Raising a lower bound with many small moment matrices: 5 electrons in 6 orbitals of H₂Al···H···H with H1 2.84 Å from Al and 0.78 Å from H5

The reacting complex H₂Al···H···H, with H1 2.84 Å from Al and 0.78 Å from H5, in a straight line. Bond lengths in Å: Al–H3 1.55. We keep 5 electrons in 6 localized ROHF/def2-SVP orbitals of the doublet, and freeze the other 12. Filled in the mean field: 1 = σ(H1–H5), 2 = σ(Al–H3). Half filled: 3 = sp(Al). Empty: 4 = p(Al), 5 = σ*(H1–H5), 6 = σ*(Al–H3).

Let a_p and b_p remove an up and a down electron from orbital p, and E_pq = a_p†a_q + b_p†b_q. Then H = Σ h_pq E_pq + ½ Σ (pq|rs) (E_pq E_rs − δ_qr E_ps) is defined by these rounded integrals, with h_pq = h_qp and (pq|rs) = (qp|rs) = (rs|pq). Any others are set to zero. That can drop small repulsion integrals, apart from their mean field, which we add to h. With that and the rounding, this H is only a model of the active space. Energies are in millihartree.
h11 = −1706, h22 = −1558, h33 = −1229, h44 = −1062, h55 = −1020, h66 = −942, h12 = −3, h13 = 2, h15 = −77, h16 = −10, h23 = −12, h25 = 3, h26 = 59, h35 = −37, h36 = −69, h56 = 31
(11|11) = 641, (11|22) = 134, (11|33) = 219, (11|44) = 155, (11|55) = 608, (11|66) = 147, (22|22) = 544, (22|33) = 266, (22|44) = 280, (22|55) = 141, (22|66) = 438, (33|33) = 362, (33|44) = 286, (33|55) = 228, (33|66) = 275, (44|44) = 312, (44|55) = 162, (44|66) = 279, (55|55) = 622, (55|66) = 153, (66|66) = 397
(13|13) = 11, (15|15) = 156, (23|23) = 24, (24|24) = 21, (26|26) = 96, (34|34) = 33, (35|35) = 15, (36|36) = 29, (46|46) = 21
(11|12) = −3, (11|13) = −43, (11|15) = 13, (11|16) = 11, (11|23) = 16, (11|26) = 8, (11|35) = 54, (11|36) = −10, (11|56) = 2, (22|13) = 11, (22|15) = 15, (22|23) = −48, (22|25) = 4, (22|26) = −94, (22|35) = −26, (22|36) = 61, (22|56) = −10, (33|12) = 2, (33|13) = 19, (33|15) = 31, (33|16) = −2, (33|23) = 28, (33|25) = −7, (33|26) = 16, (33|35) = −23, (33|36) = −4, (44|13) = 13, (44|15) = 19, (44|23) = 12, (44|25) = −4, (44|26) = 24, (44|35) = −25, (44|36) = 5, (55|12) = −3, (55|13) = −37, (55|15) = 17, (55|16) = 10, (55|23) = 17, (55|26) = 9, (55|35) = 54, (55|36) = −10, (55|56) = 2, (66|13) = 12, (66|15) = 17, (66|23) = −30, (66|25) = 2, (66|26) = −70, (66|35) = −25, (66|36) = 36, (66|56) = −5
(13|15) = 22, (13|16) = −2, (13|23) = 2, (13|35) = −8, (14|34) = 2, (15|23) = 4, (15|25) = −2, (15|26) = 2, (15|35) = −15, (15|36) = −2, (15|56) = 4, (16|36) = 2, (23|25) = −4, (23|26) = 34, (23|36) = −6, (24|34) = 15, (24|45) = −3, (24|46) = 18, (25|26) = −5, (26|35) = −2, (26|36) = −24, (26|56) = 3, (34|45) = −6, (34|46) = 10, (35|36) = −2, (36|56) = −5, (45|46) = −2

E₀ is the lowest energy of this finite-basis H for 5 electrons with total spin 1/2. ⟨H⟩ is linear in the moments γ_pq = ⟨E_pq⟩ and Γ(pq|rs) = ⟨E_pq E_rs⟩ − δ_qr γ_ps, the spin-free one- and two-electron reduced density matrices (RDMs). As H is real, we can take the state to be real, with γ_pq = γ_qp and Γ(pq|rs) = Γ(rs|pq) = Γ(qp|sr). Minimizing ⟨H⟩ over all values of the moments that meet a chosen set of necessary conditions is a semidefinite program, and gives a lower bound (the variational 2-RDM method, or bootstrap).

Our operators are the excitations E_pq, the triplet excitations M_pq = √6 b_p†a_q, the singlet pairs S_pq = b_q a_p + b_p a_q, the triplet pairs T_pq = √6 a_q a_p, the hole pairs S† and T†, and c_p = √2 a_p and c†. The square roots only clear fractions. Averaging a state over all directions of its spin leaves γ and Γ unchanged, so we always do so, for trial states too. Then γ and Γ determine the averages of our operators' products. Normal ordering gives
⟨S_pq†S_rs⟩ = Γ(pr|qs) + Γ(ps|qr)
⟨T_pq†T_rs⟩ = Γ(pr|qs) − Γ(ps|qr)
For holes, add 2δ_pq w_rs + 2δ_rs w_pq − δ_ps w_rq − δ_rq w_ps to each Γ(pq|rs), where w = δ − γ.

The N-representability conditions that we impose are:
- Sum rules, two for the number of electrons and one for the total spin: Σ γ_pp = 5, Σ_r Γ(pq|rr) = 4γ_pq and Σ Γ(pq|qp) = −4.
- Box bounds: 0 ≤ γ_pp ≤ 2, 0 ≤ Γ(pp|qq) ≤ 4, and any other γ is within ±1 and Γ within ±2.
- ⟨A†A⟩ ≥ 0 for each single operator A above.
- The square O†O has ⟨O†O⟩ ≥ 0 for every real combination O of the operators in a chosen basis, so that their moment matrix ⟨A†B⟩ is positive semidefinite. It has a block for each type of operator, and the constant 1 counts as type E. Complete blocks give the P (S, T), Q (S†, T†) and G (E, M) conditions.

This H is small enough to diagonalize, so we do that first. To make a trial state, we take the main kets of the exact lowest state, and optimize and round their amplitudes. This trial state, which we don't normalize, gives an upper bound. In its kets, pq creates the singlet pair a_p†b_q† + a_q†b_p†, pp creates a_p†b_p†, and a lone p creates a_p†.
ψ = 200|11 22 3⟩ − 22|22 55 3⟩ − 17|11 66 3⟩ + 9|11 44 2⟩ + 8|11 33 6⟩ − 6|11 66 2⟩ − 5|11 44 3⟩ + 5|22 33 5⟩ − 3|11 33 2⟩ + 3|13 22 5⟩ − 3|22 55 1⟩ − 2|11 36 2⟩ − 2|11 44 6⟩ + 2|55 66 3⟩ + |11 56 3⟩ + |15 22 3⟩ − |33 55 6⟩
Its energy is U ≈ −5130.753, and its correlation energy, counted from its first ket, is 30. The orbitals hold 1.97, 1.98, 1.00, 0.01, 0.03 and 0.02 electrons, each rounded separately. By the gap we mean U minus the lower bound, and by a gain or loss a rise or fall of the lower bound. We also solve with complete blocks beforehand, and use that bound and E₀ to judge our progress and decide when to stop.

We start with these operators in the basis:
Complete blocks: M, S
The bound is then −5312.5.

Small matrices are cheaper than large ones, so instead of enlarging that basis we now choose small sets of operators of one type, and require each set's own moment matrix to be positive semidefinite. Sets may overlap. A step can start a new set, extend one, or merge two, and its cost is the number of new entries below the diagonal. At each step we look for moves that would rule out the current minimizer, and shortlist them by cheap estimates that use ψ. We try each candidate by solving again, and keep the one that gains most for its cost. Those that we show or work through are picked afterwards: the best of each sort of move, and a random sample of the others. Choices are made before rounding, and ties or very near ties are broken arbitrarily. Gains, losses and computed bounds follow from the rounded gaps, so a very small gain or loss shows as zero. Moments, matrix entries, weights and other diagnostics are each rounded from unrounded values, so they can disagree in the last digits, or show as zero when small. Numbers are computed in floating point unless they are called proved. Proved bounds are rounded outwards, and the windows between them come from the printed numbers, as do percentages. By the minimizer we mean the optimal moments, taken near their analytic centre if they aren't unique.

Steps 1 to 11, showing only what we keep:
step | gap | choice | cost | gain
1 | 181.7 | start {S22†, S26†} | 1 | 39.2
2 | 142.5 | start {T13†, T15†} | 1 | 35.6
3 | 106.9 | start {T15, T35} | 1 | 14.1
4 | 92.8 | start {S11†, S13†} | 1 | 11.9
5 | 80.9 | start {S13†, S15†} | 1 | 11.3
6 | 69.6 | start {S22†, S23†} | 1 | 9.5
7 | 60.1 | start {S11†, S55†} | 1 | 7.9
8 | 52.2 | merge {S22†, S26†} and {S22†, S23†} | 1 | 6.1
9 | 46.1 | start {T13, T35} | 1 | 5.0
10 | 41.1 | merge {S11†, S13†} and {S11†, S55†} | 1 | 4.7
11 | 36.4 | start {T23†, T26†} | 1 | 2.8

The dual solution is a certificate: it writes ⟨H⟩ as the bound plus nonnegative terms, such as weighted squares. A term's slack is its value in ψ, so the slacks add up to the gap and show where the bound, or ψ, falls short. In a tight certificate, an operator's square can therefore have a large weight only if the operator nearly annihilates ψ. A certificate's split into squares isn't unique, so squares that we quote in different places can come from different splits.

Step 12. The gap is 33.6. We try 20 candidates, and show 7.
Terms with most slack, taking at most one from each block: the square of S66 + 0.57 S36 + 0.38 S44 + 0.28 S22 + … with weight 40 has 5; the square of M23 − 0.9 M44 + 0.9 M26 − 0.26 M21 + … with weight 15 has 5; the square of T35 − 0.23 T13 with weight 24 has 4.4.
The off-diagonal moments that lower the minimizer's energy most, relative to ψ, are Γ(15|33) = −0.26 (0.00 in ψ; coefficient 62 in ⟨H⟩, counting every term with this moment), Γ(26|26) = −0.30 (−0.17 in ψ; coefficient 96 in ⟨H⟩), Γ(11|13) = 0.11 (0.00 in ψ; coefficient −86 in ⟨H⟩) and Γ(22|23) = 0.11 (0.01 in ψ; coefficient −96 in ⟨H⟩).
The minimizer has Γ(22|33) = 1.72 (1.98 in ψ), γ23 = 0.115 (0.02 in ψ; coefficient −24 in ⟨H⟩), Γ(23|33) = −0.057 (0.02 in ψ; coefficient 56 in ⟨H⟩), γ22 = 1.86, γ33 = 0.921, Γ(23|32) = −0.92 and Γ(33|33) = 0.04. For O = S23† + 0.6 S33†,
⟨O†O⟩ = [2 − γ22 − γ33 + Γ(22|33) + Γ(23|32)] + 0.36[4 − 4γ33 + 2Γ(33|33)] + 1.2[2Γ(23|33) − 2γ23] = 0.02 + 0.14 − 0.41 = −0.25, against 0.012 in ψ.
candidate | a violated O | ⟨O†O⟩ | in ψ | cost | gain
add S66† to {S22†, S23†, S26†} | S22† + 0.2 S66† | −0.083 | 0.062 | 3 | 6.0
start {E11, E22} | E11 − E22 | −0.20 | 0.091 | 1 | 2.1
start {E21, E25} | E21 + 0.9 E25 | −0.27 | 0.022 | 1 | 0.7
start {E23, E44, E55} | E23 − 0.8 E44 + 0.4 E55 | −0.40 | 0.030 | 3 | 2.3
start {S23†, S33†} | S23† + 0.6 S33† | −0.25 | 0.012 | 1 | 1.8
start {T24, T34} | T34 − 0.9 T24 | −0.66 | 0.013 | 1 | 2.4
start {T24, T34, T46} | T24 − T34 + 0.5 T46 | −1.0 | 0.02 | 3 | 2.8
We start {T24, T34}.

Step 13. The gap is 31.2. We try 21 candidates, and show 7.
Slack in each block or other part of the certificate, leaving out any that rounds to zero: single operators 0.3, M 15.0, S 8.3, S† 3.1, T 3.8, T† 0.7.
candidate | a violated O | ⟨O†O⟩ | in ψ | cost | gain
add S66† to {S22†, S23†, S26†} | S22† + 0.2 S66† | −0.080 | 0.062 | 3 | 6.1
add T56 to {T13, T35} | T35 + 0.9 T56 − 0.3 T13 | −0.52 | 0.29 | 2 | 1.5
start {E15, E22, E33} | E15 + 0.9 E33 − 0.4 E22 | −0.22 | 0.047 | 3 | 0.8
start {S22†, S36†} | S22† + 0.2 S36† | −0.064 | 0.046 | 1 | 1.0
start {S22†, S66†} | S22† + 0.2 S66† | −0.080 | 0.062 | 1 | 1.6
start {S23†, S33†} | S23† + 0.5 S33† | −0.13 | 0.011 | 1 | 0.5
start {T26, T36} | T26 − T36 | −0.16 | 0.012 | 1 | 1.3
We add S66† to {S22†, S23†, S26†}.

Step 14. The gap is 25.12. We try 19 candidates, and show 6.
Off the diagonal, the energy is lowered most by Γ(15|33) = −0.21 (0.00 in ψ; coefficient 62 in ⟨H⟩), Γ(11|13) = 0.10 (0.00 in ψ; coefficient −86 in ⟨H⟩), γ36 = 0.06 (0.00 in ψ; coefficient −138 in ⟨H⟩) and Γ(22|23) = 0.09 (0.01 in ψ; coefficient −96 in ⟨H⟩).
The minimizer has Γ(23|66) = 0.042 (0.01 in ψ; coefficient −60 in ⟨H⟩), Γ(26|63) = −0.035 (−0.003 in ψ; coefficient −48 in ⟨H⟩), Γ(36|63) = 0.03 (−0.01 in ψ; coefficient 29 in ⟨H⟩), Γ(22|66) = 0.00, Γ(26|62) = 0.00 and Γ(33|66) = 0.03. For O = T26 − T36,
⟨O†O⟩ = [Γ(22|66) − Γ(26|62)] + [Γ(33|66) − Γ(36|63)] − 2[Γ(23|66) − Γ(26|63)] = 0.000 + 0.000 − 0.154 = −0.154, against 0.012 in ψ.
candidate | a violated O | ⟨O†O⟩ | in ψ | cost | gain
add T56 to {T13, T35} | T35 + 0.9 T56 − 0.3 T13 | −0.46 | 0.29 | 2 | 1.52
start {E24, E34} | E24 + E34 | −0.13 | 0.010 | 1 | 0.45
start {E24, E34, E42} | E24 + E34 + 0.2 E42 | −0.18 | 0.052 | 3 | 1.03
start {S11†, S22†, S33†} | S22† + 0.7 S33† + 0.6 S11† | −0.29 | 0.062 | 3 | 0.91
start {S23†, S33†} | S23† + 0.5 S33† | −0.11 | 0.011 | 1 | 0.63
start {T26, T36} | T26 − T36 | −0.15 | 0.012 | 1 | 0.99
We start {T26, T36}.

Step 15. The gap is 24.13. We try 19 candidates, and show 8.
Terms with most slack: the square of M26 + 0.56 M23 − 0.53 M44 − 0.23 M32 + … with weight 24 has 4.4; the square of S44 + 0.67 S66 + 0.66 S33 − 0.45 S26 + … with weight 20 has 3.4; the square of T35 − 0.18 T13 with weight 23 has 2.9.
The minimizer has Γ(13|35) = 0.28 (0.03 in ψ; coefficient −16 in ⟨H⟩) and Γ(36|55) = 0.08 (0.00 in ψ; coefficient −20 in ⟨H⟩). For A = T35, B = T56 and C = T13,
⟨A†A⟩ = Γ(33|55) − Γ(35|53) = 0.09
⟨A†B⟩ = Γ(35|56) − Γ(36|55) = −0.15, ⟨B†B⟩ = Γ(55|66) − Γ(56|65) = 0.10
⟨A†C⟩ = Γ(13|35) − Γ(15|33) = 0.47, ⟨B†C⟩ = Γ(15|36) − Γ(16|35) = 0.35, ⟨C†C⟩ = Γ(11|33) − Γ(13|31) = 2.55
So O = A + 0.9B − 0.3C has ⟨O†O⟩ = −0.34, against 0.29 in ψ.
candidate | a violated O | ⟨O†O⟩ | in ψ | cost | gain
add S33† to {S22†, S23†, S26†, S66†} | S22† + 0.6 S33† | −0.17 | 0.042 | 4 | 1.88
add T56 to {T13, T35} | T35 + 0.9 T56 − 0.3 T13 | −0.34 | 0.29 | 2 | 1.02
start {E11, E22} | E11 − E22 | −0.10 | 0.091 | 1 | 0.68
start {E11, E22, E66} | E11 − E22 − 0.5 E66 | −0.15 | 0.066 | 3 | 1.47
start {E21, E25} | E21 + 0.8 E25 | −0.091 | 0.022 | 1 | 0.26
start {E24, E34} | E24 + E34 | −0.087 | 0.010 | 1 | 0.20
start {E25, E31} | E25 − 0.3 E31 | −0.068 | 0.089 | 1 | 0.21
start {T24, T46} | T46 + 0.5 T24 | −0.068 | 0.0031 | 1 | 0.28
We start {E11, E22}.

Step 16. The gap is 23.45. We try 19 candidates, and show 6.
The minimizer has Γ(35|63) = 0.06 (0.00 in ψ; coefficient −4 in ⟨H⟩), Γ(33|56) = −0.06 (0.00 in ψ; coefficient 0 in ⟨H⟩), Γ(36|63) = 0.03 (−0.01 in ψ; coefficient 29 in ⟨H⟩), Γ(33|55) = 0.07, Γ(33|66) = 0.03 and Γ(35|53) = −0.02. For O = T36 + 0.7 T35,
⟨O†O⟩ = [Γ(33|66) − Γ(36|63)] + 0.49[Γ(33|55) − Γ(35|53)] + 1.4[Γ(33|56) − Γ(35|63)] = 0.000 + 0.044 − 0.168 = −0.124, against 0.043 in ψ.
candidate | a violated O | ⟨O†O⟩ | in ψ | cost | gain
add E36 to {E11, E22} | E11 − E22 − 0.9 E36 | −0.15 | 0.084 | 2 | 1.04
add E55 to {E11, E22} | E11 − E22 + 0.8 E55 | −0.13 | 0.044 | 2 | 1.28
add S33† to {S22†, S23†, S26†, S66†} | S22† + 0.7 S33† | −0.19 | 0.044 | 4 | 1.84
start {E21, E25} | E25 + 0.6 E21 | −0.067 | 0.0082 | 1 | 0.29
start {S22†, S33†} | S22† + 0.7 S33† | −0.19 | 0.044 | 1 | 0.54
start {T35, T36} | T36 + 0.7 T35 | −0.12 | 0.043 | 1 | 0.16
We add E55 to {E11, E22}.

Step 17. The gap is 22.17. We try 20 candidates, and show 6.
Slack by part: single operators 0.1, E 1.1, M 11.9, S 4.7, S† 1.5, T 2.4, T† 0.5.
candidate | a violated O | ⟨O†O⟩ | in ψ | cost | gain
add the constant to {E11, E22, E55} | E55 + 0.9 E11 − 1.7 | −0.036 | 0.012 | 3 | 3.12
start {E11, E23, E33} | E23 + 0.5 E33 − 0.3 E11 | −0.081 | 0.021 | 3 | 0.91
start {E15, E22, E33} | E15 + E33 − 0.5 E22 | −0.28 | 0.041 | 3 | 2.02
start {E23, E26} | E23 − 0.7 E26 | −0.077 | 0.014 | 1 | 0.64
start {E23, E44} | E23 − 0.4 E44 | −0.034 | 0.015 | 1 | 0.25
start {S23†, S33†} | S23† + 0.6 S33† | −0.11 | 0.012 | 1 | 0.65
We add the constant to {E11, E22, E55}.

Step 18. The gap is 19.05. We try 19 candidates, and show 7.
candidate | a violated O | ⟨O†O⟩ | in ψ | cost | gain
merge {S13†, S15†} and {S11†, S13†, S55†} | S11† − S15† − 0.7 S13† + 0.1 S55† | −0.037 | 0.0085 | 2 | 0.86
add S33† to {S22†, S23†, S26†, S66†} | S22† + 0.8 S33† | −0.16 | 0.046 | 4 | 1.55
start {E15, E23, E51} | E23 + 0.7 E15 + 0.2 E51 | −0.092 | 0.042 | 3 | 0.75
start {E23, E26} | E23 − 0.7 E26 | −0.054 | 0.014 | 1 | 0.82
start {E24, E34, E42} | E24 + 0.7 E34 + 0.1 E42 | −0.082 | 0.011 | 3 | 0.51
start {S11†, S22†, S33†} | S33† + 0.9 S22† + 0.8 S11† | −0.45 | 0.075 | 3 | 1.21
start {S22†, S33†} | S22† + 0.8 S33† | −0.16 | 0.046 | 1 | 0.46
We start {E23, E26}.

Step 19. The gap is 18.23. We try 18 candidates, and show 8.
Off the diagonal, the energy is lowered most by Γ(15|15) = −0.27 (−0.22 in ψ; coefficient 156 in ⟨H⟩), Γ(15|33) = −0.14 (0.00 in ψ; coefficient 62 in ⟨H⟩) and Γ(11|13) = 0.07 (0.00 in ψ; coefficient −86 in ⟨H⟩).
The minimizer has Γ(13|13) = −0.112 (0.00 in ψ; coefficient 11 in ⟨H⟩), γ11 = 1.945, γ33 = 0.974, Γ(11|11) = 1.93 and Γ(33|33) = 0.01. For O = S11† + 0.9 S33†,
⟨O†O⟩ = [4 − 4γ11 + 2Γ(11|11)] + 0.81[4 − 4γ33 + 2Γ(33|33)] + 3.6Γ(13|13) = 0.08 + 0.10 − 0.40 = −0.22, against 0.060 in ψ.
candidate | a violated O | ⟨O†O⟩ | in ψ | cost | gain
merge {S13†, S15†} and {S11†, S13†, S55†} | S11† − S15† − 0.7 S13† + 0.1 S55† | −0.035 | 0.0085 | 2 | 0.85
add S33† to {S11†, S13†, S55†} | S11† + 0.9 S33† | −0.22 | 0.060 | 3 | 1.11
start {E15, E22, E33} | E15 + 0.9 E33 − 0.5 E22 | −0.20 | 0.049 | 3 | 1.93
start {E24, E34} | E24 + 0.7 E34 | −0.041 | 0.0072 | 1 | 0.23
start {E24, E34, E42} | E24 + 0.7 E34 + 0.1 E42 | −0.066 | 0.011 | 3 | 0.58
start {E24, E42} | E24 + 0.1 E42 | −0.012 | 0.013 | 1 | 0.13
start {S11†, S33†} | S11† + 0.9 S33† | −0.22 | 0.060 | 1 | 0.41
start {S13†, S33†} | S13† + 0.7 S33† | −0.10 | 0.014 | 1 | 0.19
We start {E15, E22, E33}.

Step 20. The gap is 16.30. We try 18 candidates, and show 5.
Slack by part: E 1.7, M 10.1, S 2.7, S† 1.1, T 0.3, T† 0.4.
Terms with most slack: the square of M23 + 0.95 M26 − 0.55 M44 − 0.28 M13 + … with weight 20 has 3.2; the square of S44 + 0.69 S66 + 0.39 S33 + 0.38 S36 + … with weight 28 has 1.4.
candidate | a violated O | ⟨O†O⟩ | in ψ | cost | gain
merge {S13†, S15†} and {S11†, S13†, S55†} | S11† − S15† − 0.7 S13† + 0.14 S55† | −0.037 | 0.0094 | 2 | 0.69
add S33† to {S11†, S13†, S55†} | S11† + 0.9 S33† | −0.26 | 0.060 | 3 | 1.60
start {E24, E34} | E24 + 0.7 E34 | −0.033 | 0.0072 | 1 | 0.17
start {S11†, S13†, S33†} | S33† + 0.8 S11† + 0.7 S13† | −0.45 | 0.041 | 3 | 1.30
start {S11†, S33†} | S11† + 0.9 S33† | −0.26 | 0.060 | 1 | 0.61
We start {S11†, S33†}.

Step 21. The gap is 15.69. We try 18 candidates, and show 7.
The minimizer has γ23 = 0.062 (0.02 in ψ; coefficient −24 in ⟨H⟩), Γ(22|33) = 1.895 (1.98 in ψ), Γ(23|33) = −0.005 (0.015 in ψ; coefficient 56 in ⟨H⟩), γ22 = 1.943, γ33 = 0.967, Γ(23|32) = −0.944 and Γ(33|33) = 0.015. For O = S23† + 0.6 S33†,
⟨O†O⟩ = [2 − γ22 − γ33 + Γ(22|33) + Γ(23|32)] + 0.36[4 − 4γ33 + 2Γ(33|33)] + 1.2[2Γ(23|33) − 2γ23] = 0.041 + 0.058 − 0.161 = −0.062, against 0.012 in ψ.
candidate | a violated O | ⟨O†O⟩ | in ψ | cost | gain
merge {S11†, S13†, S55†} and {S11†, S33†} | S13† + 0.7 S33† | −0.20 | 0.014 | 2 | 0.99
add E51 to {E15, E22, E33} | E15 + 0.6 E33 − 0.3 E22 + 0.2 E51 | −0.035 | 0.023 | 3 | 0.90
add S33† to {S13†, S15†} | S13† + 0.7 S33† | −0.20 | 0.014 | 2 | 0.79
add S33† to {S11†, S13†, S55†} | S13† + 0.7 S33† | −0.20 | 0.014 | 3 | 0.99
add S23† to {S11†, S33†} | S23† + 0.6 S33† | −0.062 | 0.012 | 2 | 0.50
start {S13†, S23†, S33†} | S13† + 0.9 S33† + 0.6 S23† | −0.39 | 0.018 | 3 | 0.76
start {S13†, S33†} | S13† + 0.7 S33† | −0.20 | 0.014 | 1 | 0.49
We merge {S11†, S13†, S55†} and {S11†, S33†}.

Step 22. The gap is 14.70. We try 19 candidates, and show 5.
The minimizer has Γ(23|23) = −0.092 (0.00 in ψ; coefficient 24 in ⟨H⟩), Γ(22|22) = 1.923 (1.97 in ψ), γ22 = 1.946, γ33 = 0.972 and Γ(33|33) = 0.01. For O = S22† + 0.8 S33†,
⟨O†O⟩ = [4 − 4γ22 + 2Γ(22|22)] + 0.64[4 − 4γ33 + 2Γ(33|33)] + 3.2Γ(23|23) = 0.062 + 0.084 − 0.294 = −0.148, against 0.046 in ψ.
candidate | a violated O | ⟨O†O⟩ | in ψ | cost | gain
merge {S13†, S15†} and {S11†, S13†, S33†, S55†} | S15† + 0.9 S13† − 0.7 S11† + 0.2 S33† − 0.1 S55† | −0.029 | 0.0092 | 3 | 0.58
add E23 to {E15, E22, E33} | E23 + 0.8 E33 − 0.4 E22 | −0.060 | 0.021 | 3 | 0.50
add S33† to {S22†, S23†, S26†, S66†} | S22† + 0.8 S33† | −0.15 | 0.046 | 4 | 1.17
start {E24, E43} | E24 + 0.1 E43 | −0.0069 | 0.0045 | 1 | 0.10
start {S22†, S33†} | S22† + 0.8 S33† | −0.15 | 0.046 | 1 | 0.34
We start {S22†, S33†}.

Step 23. The gap is 14.36. We try 22 candidates, and show 7.
candidate | a violated O | ⟨O†O⟩ | in ψ | cost | gain
merge {E23, E26} and {E15, E22, E33} | E23 + 0.8 E33 + 0.5 E15 − 0.4 E22 | −0.12 | 0.027 | 6 | 1.06
merge {S22†, S23†, S26†, S66†} and {S22†, S33†} | S23† + 0.6 S33† | −0.075 | 0.012 | 3 | 0.83
merge {S11†, S13†, S33†, S55†} and {S22†, S33†} | S13† + 0.9 S22† + 0.8 S33† | −0.084 | 0.046 | 3 | 0.45
add E51 to {E15, E22, E33} | E15 + 0.6 E33 − 0.3 E22 + 0.1 E51 | −0.034 | 0.0070 | 3 | 0.87
add S33† to {S22†, S23†, S26†, S66†} | S23† + 0.6 S33† | −0.075 | 0.012 | 4 | 0.83
start {S23†, S33†} | S23† + 0.6 S33† | −0.075 | 0.012 | 1 | 0.17
start {T24, T46} | T46 + 0.4 T24 | −0.027 | 0.0023 | 1 | 0.29
We add E51 to {E15, E22, E33}.

Steps 24 to 26, showing only what we keep:
step | gap | choice | cost | gain
24 | 13.49 | merge {S22†, S23†, S26†, S66†} and {S22†, S33†} | 3 | 0.72
25 | 12.77 | add S36† to {S22†, S23†, S26†, S33†, S66†} | 5 | 1.14
26 | 11.63 | add E33 to {1, E11, E22, E55} | 4 | 1.24

We stop here to keep the program small. We end with 12 sets and 45 entries, for which the bound is −5141.14 and the gap is 10.39:
set | loss if removed
E23, E26 | 0.18
E15, E22, E33, E51 | 2.90
1, E11, E22, E33, E55 | 7.75
S13†, S15† | 0.16
S11†, S13†, S33†, S55† | 5.88
S22†, S23†, S26†, S33†, S36†, S66† | 32.7
T15, T35 | 0.47
T13, T35 | 0.00
T24, T34 | 0.49
T26, T36 | 0.31
T13†, T15† | 0.83
T23†, T26† | 0.04
Merging all the sets of each type would take 108 entries and leave a gap of 7.88.

Completing every block, which gives all of P, Q and G, would leave a gap of 1.708. Adding the T1 and T2 conditions as well, ⟨O†O + OO†⟩ ≥ 0 for every cubic O, would leave 0.283.

The sum-of-squares certificate for the conditions that we chose, rounded to rational numbers and verified in exact arithmetic, proves E₀ ≥ −5141.15. These are some of its main squares:
weight | operator | slack
196 | E11 + 0.93 E55 + 0.18 E33 − 1.88 + … | 0.4
104 | M15 − 0.21 M13 − 0.12 M51 − 0.06 M31 + … | 1.2
85 | M26 − 0.17 M23 + 0.15 M22 − 0.14 M44 + … | 0.4
70 | S55 + 0.52 S35 + 0.15 S11 − 0.12 S25 + … | 0.6
68 | S22† − 0.5 S26† − 0.37 S23† + 0.11 S36† + … | 0.3
59 | S11† − 0.38 S13† + 0.13 S55† + 0.07 S33† | 0.4
The sum E11 + E55 counts the electrons in σ(H1–H5) and σ*(H1–H5) together, and that number fluctuates much less than its parts: its variance is 0.00088 in ψ, against 0.050 for E11 alone.
To see why M15 and M51 go together, note that M15|22 55 3⟩ = −M51|11 22 3⟩. These kets have amplitudes −22 and 200 in ψ, so they cancel in M15 − 0.11 M51. Its square averages to 0.0034 in ψ, against 0.075 for M15 alone.
Since M26 takes an electron from the nearly empty σ*(Al–H3), it nearly annihilates ψ, and its square averages to only 0.051 there.

With the trial state, we have proved −5141.15 ≤ E₀ ≤ −5130.75, a window of 10.40, or 35% of ψ's correlation energy. Our earlier diagonalization gave E₀ ≈ −5130.99, so the lower bound is off by 10.16 and the upper by 0.24.